The first gap of a non-separable two-dimensional optical lattice, without searching the zone

An atom in the infinite continuum has H = −(∂x² + 2∂y²) + V, of period 2π in each coordinate, with

V = −3 C₁ − 2 C₂ + 0.8 C₃ + 0.3 C₄ − 0.3 C₅
C₁ = cos x
C₂ = cos y
C₃ = cos x cos y
C₄ = cos 2x cos y
C₅ = cos x cos 2y

All quantities are dimensionless, and Eₙ(k) is the nth Bloch level. Bound Δ = min E₂(k) − max E₁(k).

Bounds are rounded outwards (lower ones down, upper ones up). Percentages and bounds on Δ come from the printed numbers.

First compare with separable potentials. For factors in [−1, 1], a product falls short of 1 by at most the sum of their shortfalls, and is at most the mean of their squares. Both bounds are exact at the origin:

−1 + cos x + cos y ≤ C₃ ≤ 1/2 + (1/4) cos 2x + (1/4) cos 2y
−1 + cos 2x + cos y ≤ C₄ ≤ 1/2 + (1/4) cos 4x + (1/4) cos 2y
−1 + cos x + cos 2y ≤ C₅ ≤ 1/2 + (1/4) cos 2x + (1/4) cos 4y
V ≥ V₋ = −1.25 − 2.2 cos x + 0.225 cos 2x − 0.9 cos y − 0.075 cos 4y
V ≤ V₊ = 0.85 − 3.3 cos x + 0.2 cos 2x + 0.075 cos 4x − 2 cos y − 0.025 cos 2y

Their bands are sums of one-dimensional bands, whose edges are periodic or antiperiodic levels. Leaving out the constants:

axis | V₋: band 1 starts above | V₋: band 2 starts above | V₊: band 1 ends below
x | −1.149 | 0.453 | −1.997
y | −0.188 | 0.893 | −0.700

So E₁ ≤ 0.85 − 1.997 − 0.7 = −1.847 and, exciting along y, E₂ ≥ −1.25 − 1.149 + 0.893 = −1.506. That proves Δ ≥ 0.341.

Next put walls at x, y = ±π. Every Bloch state is allowed by free (Neumann) walls, and every state within hard (Dirichlet) walls obeys any Bloch condition. So at all k, E₂ is at least the second free level N₂, and E₁ at most the first hard level D₁. The box's states separate by parity. Term by term V ≥ −(3×1 + 2×1 + 0.8×1 + 0.3×1 + 0.3×1) = −6.4, and subdividing the cell proves V ≥ v = −4.21.

The factor cosⁿ(x/2) vanishes on the walls, and has ⟨−∂x²⟩ = n²/(8n − 4) and ⟨cos hx⟩ = n!²/[(n − h)!(n + h)!]. The product with n = 3 and 2 has kinetic energy 9/20 + 2/3, and ⟨C₁⟩ = 3/4, ⟨C₂⟩ = 2/3, ⟨C₃⟩ = 1/2, ⟨C₄⟩ = 1/5 and ⟨C₅⟩ = 1/8. So D₁ ≤ −2.044, which with the bound from V₋ gives Δ ≥ 0.538.

N₂ is the least of the second all-even free level and the other parities' lowest ones. To see how one is bounded, take the lowest that is odd only in y.

function | kinetic energy t | mean square
f₁ = sin(y/2) | 0.5 | 1/2
f₂ = cos x sin(y/2) | 1.5 | 1/4
f₃ = cos 2x sin(y/2) | 4.5 | 1/4
f₄ = sin(3y/2) | 4.5 | 1/2
f₅ = cos x sin(3y/2) | 5.5 | 1/4
f₆ = cos 2x sin(3y/2) | 8.5 | 1/4
f₇ = cos 3x sin(y/2) | 9.5 | 1/4
f₈ = sin(5y/2) | 12.5 | 1/2
f₉ = cos 3x sin(3y/2) | 13.5 | 1/4
f₁₀ = cos x sin(5y/2) | 13.5 | 1/4
f₁₁ = cos 2x sin(5y/2) | 16.5 | 1/4

C₁f₁ = f₂
C₂f₁ = −(1/2) f₁ + (1/2) f₄
C₃f₁ = −(1/2) f₂ + (1/2) f₅
C₄f₁ = −(1/2) f₃ + (1/2) f₆
C₅f₁ = −(1/2) f₅ + (1/2) f₁₀
Vf₁ = f₁ − 3.4 f₂ − 0.15 f₃ − f₄ + 0.55 f₅ + 0.15 f₆ − 0.15 f₁₀
C₁f₂ = (1/2) f₁ + (1/2) f₃
C₂f₂ = −(1/2) f₂ + (1/2) f₅
C₃f₂ = −(1/4) f₁ − (1/4) f₃ + (1/4) f₄ + (1/4) f₆
C₄f₂ = −(1/4) f₂ + (1/4) f₅ − (1/4) f₇ + (1/4) f₉
C₅f₂ = −(1/4) f₄ − (1/4) f₆ + (1/4) f₈ + (1/4) f₁₁
Vf₂ = −1.7 f₁ + 0.925 f₂ − 1.7 f₃ + 0.275 f₄ − 0.925 f₅ + 0.275 f₆ − 0.075 f₇ − 0.075 f₈ + 0.075 f₉ − 0.075 f₁₁

Orthogonal to f₁ and f₂, H ≥ t + v ≥ 4.5 − 4.21 = 0.29. So E = −1.53 is a lower bound if the Schur complement of H − E on f₁ and f₂ is nonnegative. Each other function lowers that by at most the product of its couplings over t + v − E, which leaves 1/2 × [[a, b], [b, c]], with
a = 3.03 − 1.01125/1.82 − 0.15125/2.82 − 0.01125/5.82 − 0.01125/10.82 ≥ 2.417
c = 1.9775 − 1.520625/1.82 − 0.4278125/2.82 − 0.0378125/5.82 − 0.0028125/6.82 − 0.005625/9.82 − 0.0028125/10.82 − 0.0028125/13.82 ≥ 0.982
|b| = |−1.7 + 0.1475/1.82 + 0.254375/2.82 − 0.020625/5.82| ≤ 1.533
As a > 0 and ac ≥ b², this level is at least −1.53. That is no better than the −1.506 from V₋.

In large bases of sines and cosines, Ritz's method and a Schur complement, with V ≥ −4.21 on the omitted functions, give:

walls | first function | its energy | lowest level | second level
free | 1 | 0 | [−2.222, −2.221] | [0.299, 0.300]
free | sin(y/2) | 1.5 | [−0.80814, −0.80813] | –
free | sin(x/2) | 1.75 | [−0.385, −0.384] | –
free | sin(x/2) sin(y/2) | 3.45 | [1.468, 1.469] | –
hard | cos(x/2) cos(y/2) | −1.55 | [−2.09614, −2.09613] | –

So N₂ ≥ −0.80814, from the sin(y/2) level, D₁ ≤ −2.09613, and Δ ≥ 1.28799. Conversely, E₂ ≤ −0.80813 at k = (0, 1/2) and E₁ ≥ −2.09614 at (1/2, 1/2), so Δ ≤ 1.28801. Reflected in the walls, a box's states are Bloch states, and here the walls lose nothing within the precision. Smaller bases, with at least one function for each level, fall short of that upper bound on Δ as follows.

kinetic energy up to | free functions | N₂ ≥ | D₁ ≤ | Δ ≥ | relative shortfall | time
1 | 5 | −3.85 | −1.54 | −2.31 | 279% | 9 ms
2.5 | 9 | −2.01 | −1.54 | −0.47 | 136% | 17 ms
5 | 16 | −0.94 | −2.06 | 1.12 | 13% | 8 ms
10 | 28 | −0.8092 | −2.0923 | 1.2831 | 0.38% | 10 ms
20 | 51 | −0.80815 | −2.09610 | 1.28795 | 0.0047% | 19 ms

Moving one pair of walls to 0 and 2π gives N₂ ≥ −2.22 and D₁ ≤ −0.314 for x; N₂ ≥ −2.099 and D₁ ≤ −0.807 for y. Each of these fails to separate the bands.